Proving the ground-state spin of a tetrahedral d⁵ complex as the crystal field varies

The cluster has eight orbitals and 11 electrons, with model parameters in eV:
- ion A: orbitals xz, yz, xy, z² and x²−y² at ε = −12.6, with xz, yz and xy raised by 1; U = 4, J = 0.8
- ligand L: orbitals xz, yz and xy at ε = 0; no interaction
Each atom has Σ εᵢnᵢ + U Σ nᵢ↑nᵢ↓, plus Kanamori's (U − 5J/2)nᵢnⱼ − 2J Sᵢ·Sⱼ + J(c†ᵢ↑c†ᵢ↓cⱼ↓cⱼ↑ + h.c.) for each pair of its orbitals. The hopping −t Σσ (c†ᵢσ cⱼσ + h.c.) has t = 1.2 for A(xz)–L(xz), A(yz)–L(yz) and A(xy)–L(xy). Ligand orbitals are named after the d orbitals whose symmetry they share.

Let H(λ) be this Hamiltonian with λ eV added to the levels of A(xz), A(yz) and A(xy). E(S) is the finite model's lowest energy with 11 electrons and total spin S. Which spin is lowest at each point of 0.5 ≤ λ ≤ 2?

Lower bounds are rounded down, intervals where the spin is proved are rounded inwards, and those that contain a crossing outwards. Percentages come from the printed intervals.

Values on a grid prove nothing in between, but each E is a minimum of functions linear in λ, and so is concave. It therefore lies above the chord through any two lower bounds, between their points, and below the straight line ⟨H(λ)⟩ of any one trial state, whose slope is that state's occupation of the raised orbitals. The lower bounds below come from verified Cholesky factorizations (the numbers of multiplets are 1008 for S = 1/2 and 56 for S = 5/2; 1.6 s in all), and the lines from the lowest state at each point, rounded upwards.

λ | E(1/2) ≥ | line above E(1/2) | E(5/2) ≥ | line above E(5/2) | other spins ≥
0.5 | −42.8643 | −44.0318 + 2.3352λ | −43.8806 | −45.5592 + 3.3573λ | −43.2678
1.4 | −40.8755 | −43.7957 + 2.086λ | −40.9112 | −45.4599 + 3.2492λ | −40.6184
1.43 | −40.8130 | −43.7842 + 2.0779λ | −40.8137 | −45.4559 + 3.2464λ | −40.5325
2 | −39.6720 | −43.5261 + 1.9272λ | −38.9774 | −45.3754 + 3.1991λ | −38.9320

The lines above E(5/2) from λ = 0.5 and 1.4 meet at λ ≈ 0.91859, at a height of −42.4752. The nearest rival chord, under the other spins, is at −42.0356 there and clears both ends too, so S = 5/2 on that whole interval. Between λ = 0.5 and 1.4, the chord under E(1/2) minus the line −45.5592 + 3.3573λ above E(5/2) goes from 1.01625 to −0.01652, which gives S = 5/2 from 0.5 up to 1.385. Between λ = 2 and 1.43, the chord under E(5/2) minus the line −43.5261 + 1.9272λ above E(1/2) goes from 0.6943 to −0.043496, which gives S = 1/2 from 2 down to 1.464. The points were chosen one at a time, each near the middle of a long stretch that was still open. Using every interval's chords and the lines from its two ends, they decide this much:

point added | proved | share of the range left open
0.5 and 2 | S = 5/2 on (0.5, 1.35); S = 1/2 on (1.49, 2) | 9.3%
1.4 | S = 5/2 on (0.5, 1.4285); S = 1/2 on (1.4316, 2) | 0.21%
1.43 | S = 5/2 on (0.5, 1.4304); S = 1/2 on (1.4308, 2) | 0.027%

The sextet and the doublet cross somewhere in 1.4304 ≤ λ ≤ 1.4308. At λ = 1.43 their lines' slopes are 3.2464 and 2.0779, so raising λ favours the doublet.